A sum of squares for a cluster–Ising model on a tree of seven sites

Each site has a spin ½ with Pauli matrices X, Y, Z, and a string is a product of these. Enclose the lowest eigenvalue E₀ of
  (a) H = −X₁Z₂ − Z₁X₂Z₃ − Z₂X₃Z₄Z₅ − Z₃X₄Z₆ − Z₃X₅Z₇ − Z₄X₆ − Z₅X₇ + Y₁Y₂ + Y₂Y₃ + Y₃Y₄ + Y₃Y₅ + Y₄Y₆ + Y₅Y₇
  (b) H = −2X₁Z₂ − 2Z₁X₂Z₃ − 2Z₂X₃Z₄Z₅ − 2Z₃X₄Z₆ − 2Z₃X₅Z₇ − 2Z₄X₆ − 2Z₅X₇ + X₁X₂ + X₂X₃ + X₃X₄ + X₃X₅ + X₄X₆ + X₅X₇

Bounds are rounded outwards (lower ones down, upper ones up). Unless stated otherwise, percentages come from the rounded numbers as printed.

(a) Giving each term its own lowest eigenvalue, E₀ ≥ −13. The aim is to write the energy as a constant plus squares A†A, whose means cannot be negative. H is unchanged by the site permutations (1 6 7)(2 4 5) and (1 6)(2 4). Average the ground state over the group that these generate, and write ≃ between operators that then have equal means. Then H ≃ −3X₁Z₂ − 3Z₁X₂Z₃ − Z₂X₃Z₄Z₅ + 3Y₁Y₂ + 3Y₂Y₃. In A†A, two strings with real coefficients leave a cross term only if they commute, and a relative factor i reverses that. Take
  A₁ = 3 − Z₂X₃Z₄Z₅ + 3Y₅Y₇
    A₁² = 19 − 6Z₂X₃Z₄Z₅ + 18Y₅Y₇ ≃ 19 − 6Z₂X₃Z₄Z₅ + 18Y₁Y₂
  A₂ = 3Y₃ + Y₄ + Y₅ − 3iZ₁X₂X₃
    A₂†A₂ = 20 + 6Y₃Y₄ + 6Y₃Y₅ − 18Z₁X₂Z₃ + 2Y₄Y₅ ≃ 20 + 12Y₂Y₃ − 18Z₁X₂Z₃ + 2Y₂Y₄
  A₃ = Y₂ − 3Y₃ − 9Y₄ + 8iX₄X₆
    A₃†A₃ = 155 − 6Y₂Y₃ − 18Y₂Y₄ + 54Y₃Y₄ − 144Z₄X₆ ≃ 155 + 48Y₂Y₃ − 18Y₂Y₄ − 144X₁Z₂
Let W = 8A₁² + 8A₂†A₂ + A₃†A₃, and compare it with the energy term by term:
operator | coefficient in W | in 48H
X₁Z₂ | −144 | −144
Z₁X₂Z₃ | 8·(−18) = −144 | −144
Z₂X₃Z₄Z₅ | 8·(−6) = −48 | −48
Y₁Y₂ | 8·18 = 144 | 144
Y₂Y₃ | 8·12 + 48 = 144 | 144
Y₂Y₄ | 8·2 − 18 = −2 | 0
1 | 8·19 + 8·20 + 155 = 467 | 0
So 48H ≃ W − 467 + 2Y₂Y₄. As ⟨W⟩ ≥ 0 and no string's mean exceeds 1 in size, E₀ ≥ (−467 − 2)/48 = −469/48 ≥ −9.7709.

For an upper bound, start from the state with X₁Z₂ = Z₁X₂Z₃ = Z₄X₆ = Z₅X₇ = Z₃X₅Z₇ = 1, Y₄Y₆ = Y₅Y₇ = −1. With c = cos θ and s = sin θ, U = exp(iθG/2) has U†PU = cP + i·sPG if P anticommutes with G. Apply U in turn for
  G = Y₃X₅X₇, c₁ = 24/25, s₁ = −7/25
  G = Y₃X₄X₆, c₂ = 24/25, s₂ = −7/25
  G = X₁X₂Y₃, c₃ = 24/25, s₃ = −7/25
  G = Z₂X₃X₄Z₅Y₆, c₄ = 24/25, s₄ = 7/25
Only products of the fixed strings have nonzero means in the starting state, so ⟨X₁Z₂⟩ = c₃ = 24/25, ⟨Z₁X₂Z₃⟩ = c₁c₂ = 576/625, ⟨Z₂X₃Z₄Z₅⟩ = s₄ = 7/25, ⟨Z₃X₄Z₆⟩ = c₁c₃ = 576/625, ⟨Z₃X₅Z₇⟩ = c₂c₃ = 576/625, ⟨Z₄X₆⟩ = c₂ = 24/25, ⟨Z₅X₇⟩ = c₁ = 24/25, ⟨Y₁Y₂⟩ = ⟨Y₄Y₆⟩ = ⟨Y₅Y₇⟩ = −c₄ = −24/25, ⟨Y₂Y₃⟩ = s₃ = −7/25, ⟨Y₃Y₄⟩ = s₂ = −7/25, ⟨Y₃Y₅⟩ = s₁ = −7/25. This gives ⟨H⟩ = −24/25 − 576/625 − 7/25 − 576/625 − 576/625 − 24/25 − 24/25 − 24/25 − 7/25 − 7/25 − 7/25 − 24/25 − 24/25 = −9.6448.

Hence −9.7709 ≤ E₀ ≤ −9.6448, a gap of 1.3% of the trial energy's depth below the spectrum's mean (at 0). Numerically (uncertified) E₀ ≈ −9.6621, so the lower bound has 86% of the slack. Of the unrounded lower bound's slack in the ground state, in shares rounded to add up, the squares in turn hold 4%, 35%, 18%, and the leftover terms 43%.

(b) Term by term, E₀ ≥ −20. Average as before. Then H ≃ −6X₁Z₂ − 6Z₁X₂Z₃ − 2Z₂X₃Z₄Z₅ + 3X₁X₂ + 3X₂X₃. Take
  A₁ = 9 − Z₂X₃Z₄Z₅ − 3Z₃X₅Z₇ − 4Z₅X₇ + 2X₃X₅ + 2X₅X₇
    A₁² = 115 − 18Z₂X₃Z₄Z₅ − 54Z₃X₅Z₇ − 72Z₅X₇ + 36X₃X₅ + 36X₅X₇ + 6Z₂Y₃Z₄Y₅Z₇ + 8Z₂X₃Z₄X₇ + 24Z₃Y₅Y₇ + 8X₃X₇ ≃ 115 − 18Z₂X₃Z₄Z₅ − 54Z₁X₂Z₃ − 72X₁Z₂ + 36X₂X₃ + 36X₁X₂ + 6Z₁Y₂Y₃Z₄Z₅ + 8X₁X₃Z₄Z₅ + 24Y₁Y₂Z₃ + 8X₁X₃
  A₂ = 2 − 2Z₃X₅Z₇ − X₃X₆
    A₂² = 9 − 8Z₃X₅Z₇ − 4X₃X₆ ≃ 9 − 8Z₁X₂Z₃ − 4X₁X₃
Let W = A₁² + 2A₂²:
operator | in W | in 12H
X₁Z₂ | −72 | −72
Z₁X₂Z₃ | −54 + 2·(−8) = −70 | −72
Z₂X₃Z₄Z₅ | −18 | −24
X₁X₂ | 36 | 36
X₂X₃ | 36 | 36
Z₁Y₂Y₃Z₄Z₅ | 6 | 0
X₁X₃Z₄Z₅ | 8 | 0
Y₁Y₂Z₃ | 24 | 0
X₁X₃ | 8 + 2·(−4) = 0 | 0
1 | 115 + 2·9 = 133 | 0
So 12H ≃ W − 133 − 2Z₁X₂Z₃ − 6Z₂X₃Z₄Z₅ − 6Z₁Y₂Y₃Z₄Z₅ − 8X₁X₃Z₄Z₅ − 24Y₁Y₂Z₃. Thus E₀ ≥ (−133 − 2 − 6 − 6 − 8 − 24)/12 = −179/12 ≥ −14.9167.

For an upper bound, take the state with X₁Z₂ = Z₁X₂Z₃ = Z₂X₃Z₄Z₅ = Z₄X₆ = Z₃X₄Z₆ = Z₅X₇ = Z₃X₅Z₇ = 1. Only products of the fixed strings have nonzero means, so ⟨X₁X₂⟩ = ⟨X₂X₃⟩ = ⟨X₃X₄⟩ = ⟨X₃X₅⟩ = ⟨X₄X₆⟩ = ⟨X₅X₇⟩ = 0. This gives ⟨H⟩ = −2 − 2 − 2 − 2 − 2 − 2 − 2 = −14.

Hence −14.9167 ≤ E₀ ≤ −14, a gap of 6.5% of the trial energy's depth below the spectrum's mean (at 0). Numerically E₀ ≈ −14.4137, so the lower bound has 55% of the slack. The squares hold 44%, 35%, and the leftover terms 21%.